A particle in a convex heptagon

The vertices are A(0, 0), B(5, 0), C(7, 2), D(7, 3), E(6, 6), F(2, 6) and G(0, 4). Bound the lowest eigenvalue λ of the continuum −∇² with hard walls.

Bounds are rounded outwards (lower ones down, upper ones up), and mean energies are rounded up. Gaps and errors come from the printed bounds.

Each side has a linear function d that vanishes on it, and a point's distance from it is d/|∇d|.

side | function | length | value at (3, 3) | length/distance
AB | d₁ = y | 5 | 3 | 5/3
BC | d₂ = y + 5 − x | 2√2 | 5 | 4/5
CD | d₃ = 7 − x | 1 | 4 | 1/4
DE | d₄ = 24 − 3x − y | √10 | 12 | 5/6
EF | d₅ = 6 − y | 4 | 3 | 4/3
FG | d₆ = x + 4 − y | 2√2 | 4 | 1
GA | d₇ = x | 4 | 3 | 4/3

The area is S = 36.5, the perimeter P = 22.819, and the last column adds up to Q = 7.2167. As d₁ + d₅ = 6, the inradius is R ≤ 6/(1 + 1) ≤ 3.000. With j = 2.4048255… the first zero of J₀, the classical inequalities for convex regions give:

name | inequality | bound
Hersch | λ ≥ (π/2R)² | 0.2741
Makai | λ ≥ (πP/4S)² | 0.2410
Faber–Krahn | λ ≥ πj²/S | 0.4977
Pólya–Szegő | λ ≤ j²Q/2S | 0.5718
Pólya | λ ≤ (πP/2S)² | 0.9644

Next, |∇ψ|² = (∂yψ)² + (∂xψ)². The longest chords in these directions are 6×(0, 1) (between F and (2, 0)) and 7×(1, 0) (between D and (0, 3)). On a chord t×v, the squared derivative along v costs at least π²/t², so λ ≥ π²(1/36 + 1/49) ≥ 0.4755.

Barta's bound is the infimum of −∇²φ/φ for a positive φ. With φ = d₁^0.8 d₂^0.3 d₃^0.6 d₄^0.3 d₅^0.9 d₆^0.1 d₇^0.9 that ratio is

0.16/d₁² + 0.42/d₂² + 0.24/d₃² + 2.1/d₄² + 0.09/d₅² + 0.18/d₆² + 0.09/d₇² − 0.48/(d₁d₂) + 0.48/(d₁d₄) + 1.44/(d₁d₅) + 0.16/(d₁d₆) − 0.36/(d₂d₃) − 0.36/(d₂d₄) + 0.54/(d₂d₅) + 0.12/(d₂d₆) + 0.54/(d₂d₇) − 1.08/(d₃d₄) + 0.12/(d₃d₆) + 1.08/(d₃d₇) − 0.54/(d₄d₅) + 0.12/(d₄d₆) + 1.62/(d₄d₇) − 0.18/(d₅d₆) − 0.18/(d₆d₇).

Exact Bernstein coefficients on 8 triangles show it to be at least 0.374. At (3.7, 3), where d = (3, 4.3, 3.3, 9.9, 3, 4.7, 3.7), it is 0.3755. This bound is below Faber–Krahn's.

Crouzeix–Raviart elements prove λ₂ ≥ 1.19, so Temple's bound is mean − variance/(1.19 − mean). The trial states are d₁d₂d₃d₄d₅d₆d₇ times a polynomial. The mean energy and variance below belong to the polynomial that is best for Temple, and Rayleigh's upper bound has its own.

degree | terms | mean | variance | Temple | Rayleigh | gap/Rayleigh | time
0 | 1 | 0.6168 | 0.15227 | 0.3511 | 0.6168 | 43% | 9 ms
1 | 3 | 0.5891 | 0.1378 | 0.3597 | 0.5673 | 37% | 10 ms
2 | 6 | 0.5937 | 0.1239 | 0.3859 | 0.5393 | 28% | 10 ms
4 | 15 | 0.60449 | 0.10211 | 0.4300 | 0.5270 | 18% | 20 ms
6 | 28 | 0.6008 | 0.0876 | 0.4521 | 0.5234 | 14% | 30 ms
8 | 45 | 0.5962 | 0.07834 | 0.4642 | 0.5221 | 11% | 60 ms

Lehmann–Goerisch with 691 quintic finite-element functions gives 0.5209545 ≤ λ ≤ 0.5209565. Measured from the latter, Temple's error at degree 8 is about 50 times Rayleigh's. At D, with 161.6°, ψ grows as r^1.11, but these polynomials as r².